Building a superpotential for the arctan-regularized Coulomb potential, one function at a time

In the continuum in three dimensions, H = −½∇² + V(r) in atomic units, with V(r) = −arctan(0.05r)/r. Bound the lowest level E with ℓ = 0 and with ℓ = 1 by factorizing H. Errors are relative to the binding energy.

Bounds are rounded outwards (lower ones down, upper ones up). Errors come from the printed numbers, unless stated otherwise.

For ℓ = 0 and any φ(r), let A = d/dr − 1/r + φ. On reduced radial functions H = ½A†A + L, where L = V + ½(φ′ + 2φ/r − φ²), so E ≥ inf L (Barta), as A†A ≥ 0. If the solution of Au = 0 has a finite norm and energy, it gives the upper bound ⟨L⟩. Maximizing inf L is a convex problem. Of 27 candidate terms, each step adds the one that does best and can be rounded and proved in interval arithmetic, with near ties going to the shorter formula. A few of the others, picked by rank, are compared with it, using unrounded and uncertified optima. The tables give each step's bounds, L at a few radii, and the time to round and prove the lower bound. Errors are measured from the middle of the node count's interval.

1. Alone, r e^(−0.02r) leaves an error of 0.75%. Using r e^(−0.0004r²) instead would make it 1.2 times as large, and using r/(2500 + r²) instead would make it 1.6 times as large. With φ = 0.009r e^(−0.02r), L = 0.0135e^(−0.02r) − 0.00009r e^(−0.02r) − 0.0000405r²e^(−0.04r) − arctan(0.05r)/r ≥ −0.03891, tightest at r ≈ 14.
2. Adding r e^(−0.1r) removes 94% of the error. That gain would be 94% as large with r/(2500 + r²), under 1% with 1/√r and under 1% with a constant. With φ = 0.0096r e^(−0.02r) − 0.00201r e^(−0.1r), L = 0.0144e^(−0.02r) − 0.000096r e^(−0.02r) − 0.00004608r²e^(−0.04r) − 0.003015e^(−0.1r) + 0.0001005r e^(−0.1r) + 0.000019296r²e^(−0.12r) − arctan(0.05r)/r − 0.00000202005r²e^(−0.2r) ≥ −0.038638, tightest at r ≈ 9.1 and 20.
3. Adding r e^(−0.0004r²) removes 12% of the error. That gain would be 62% as large with r/√(25 + r²), under 1% with 1/√r and under 1% with a constant. With φ = 0.01r e^(−0.02r) − 0.002128r e^(−0.1r) − 0.000295r e^(−0.0004r²), φ′ = 0.0002(50 − r)e^(−0.02r) + 0.0002128(r − 10)e^(−0.1r) + 0.000000236(r² − 1250)e^(−0.0004r²) and L ≥ −0.038636, tightest at r ≈ 0, 9.4 and 20.
4. Adding e^(−0.1r) removes 82% of the error. That gain would be 99.5% as large with r/√(100 + r²). With φ = 0.01384r e^(−0.02r) − 0.00344r e^(−0.1r) − 0.003086r e^(−0.0004r²) + 0.00081e^(−0.1r), φ′ = 0.0002768(50 − r)e^(−0.02r) + 0.000344(r − 10)e^(−0.1r) + 0.0000024688(r² − 1250)e^(−0.0004r²) − 0.000081e^(−0.1r) and L ≥ −0.0386238, tightest at r ≈ 5.5 and 17.
5. Adding 1/(5 + r) removes 80% of the error. That gain would be 88% as large with r/√(25 + r²). With φ = 0.013783r e^(−0.02r) − 0.00343r e^(−0.1r) − 0.003024r e^(−0.0004r²) + 0.00297e^(−0.1r) − 0.01478/(5 + r), φ′ = 0.00027566(50 − r)e^(−0.02r) + 0.000343(r − 10)e^(−0.1r) + 0.0000024192(r² − 1250)e^(−0.0004r²) − 0.000297e^(−0.1r) + 0.01478/(5 + r)² and L ≥ −0.03862166, tightest at r ≈ 3.7, 11, 22 and 42.

A validated node count gives −0.038621115 < E < −0.038621114.
step | lower | error | upper | error | L(2) | L(7.7) | L(13) | L(21) | L(30) | time
1 | −0.03891 | 0.75% | u ∉ L² | – | −0.03719 | −0.03851 | −0.03890 | −0.03864 | −0.03781 | 10 ms
2 | −0.038638 | 0.044% | u ∉ L² | – | −0.038602 | −0.038634 | −0.038631 | −0.038637 | −0.038459 | 30 ms
3 | −0.038636 | 0.039% | u ∉ L² | – | −0.038610 | −0.038633 | −0.038632 | −0.038634 | −0.038466 | 60 ms
4 | −0.0386238 | 0.0070% | u ∉ L² | – | −0.0385351 | −0.0386228 | −0.0386233 | −0.0386224 | −0.0386104 | 0.1 s
5 | −0.03862166 | 0.0014% | u ∉ L² | – | −0.03861623 | −0.03862111 | −0.03862136 | −0.03862159 | −0.03861786 | 0.2 s

Refitting without one term multiplies the final unrounded error by 93 (r e^(−0.02r)), 66 (r e^(−0.1r)), 28 (r e^(−0.0004r²)), 6.9 (e^(−0.1r)) and 4.9 (1/(5 + r)). At step 4 the dual optimum (uncertified), the lowest-energy distribution that these terms can't rule out, puts probabilities 0.311, 0.685 and 0.004 at r ≈ 5.97, 17.5 and 44.4. Its ⟨r⟩ ≈ 14.0 and ⟨V⟩ ≈ −0.0434 compare with the true 14.2 and −0.0433.

For ℓ = 1, L = V + ½(φ′ + 4φ/r − φ²).

1. Alone, r e^(−0.02r) leaves an error of 0.73%. Using r e^(−0.0004r²) instead would make it 1.8 times as large, and using r/√(400 + r²) instead would make it 2.2 times as large. With φ = 0.0085r e^(−0.02r), L = 0.02125e^(−0.02r) − 0.000085r e^(−0.02r) − 0.000036125r²e^(−0.04r) − arctan(0.05r)/r ≥ −0.03266, tightest at r ≈ 19.
2. Adding r e^(−0.05r) removes 87% of the error. That gain would be 99% as large with r/√(2500 + r²). With φ = 0.0096r e^(−0.02r) − 0.001944r e^(−0.05r), L = 0.024e^(−0.02r) − 0.000096r e^(−0.02r) − 0.00004608r²e^(−0.04r) − 0.00486e^(−0.05r) + 0.0000486r e^(−0.05r) + 0.0000186624r²e^(−0.07r) − 0.000001889568r²e^(−0.1r) − arctan(0.05r)/r ≥ −0.032455, tightest at r ≈ 15 and 27.
3. Adding r e^(−0.0025r²) removes 66% of the error. That gain would be 82% as large with r/√(400 + r²). With φ = 0.01026r e^(−0.02r) − 0.00382r e^(−0.05r) + 0.000663r e^(−0.0025r²), φ′ = 0.0002052(50 − r)e^(−0.02r) + 0.000191(r − 20)e^(−0.05r) + 0.000003315(200 − r²)e^(−0.0025r²) and L ≥ −0.032434, tightest at r ≈ 10 and 24.

A validated node count gives −0.0324231 < E < −0.0324230.
step | lower | error | upper | error | L(6) | L(13) | L(20) | L(28) | L(40) | time
1 | −0.03266 | 0.73% | u ∉ L² | – | −0.03120 | −0.03243 | −0.03266 | −0.03241 | −0.03133 | 10 ms
2 | −0.032455 | 0.099% | u ∉ L² | – | −0.032086 | −0.032448 | −0.032443 | −0.032454 | −0.032140 | 30 ms
3 | −0.032434 | 0.034% | u ∉ L² | – | −0.032414 | −0.032431 | −0.032431 | −0.032430 | −0.032274 | 60 ms

At step 3 the dual optimum (uncertified), the lowest-energy distribution that these terms can't rule out, puts probabilities 0.29 and 0.71 at r ≈ 10.3 and 24.5. Its ⟨r⟩ ≈ 20.4 and ⟨V⟩ ≈ −0.0391 compare with the true 20.5 and −0.0391.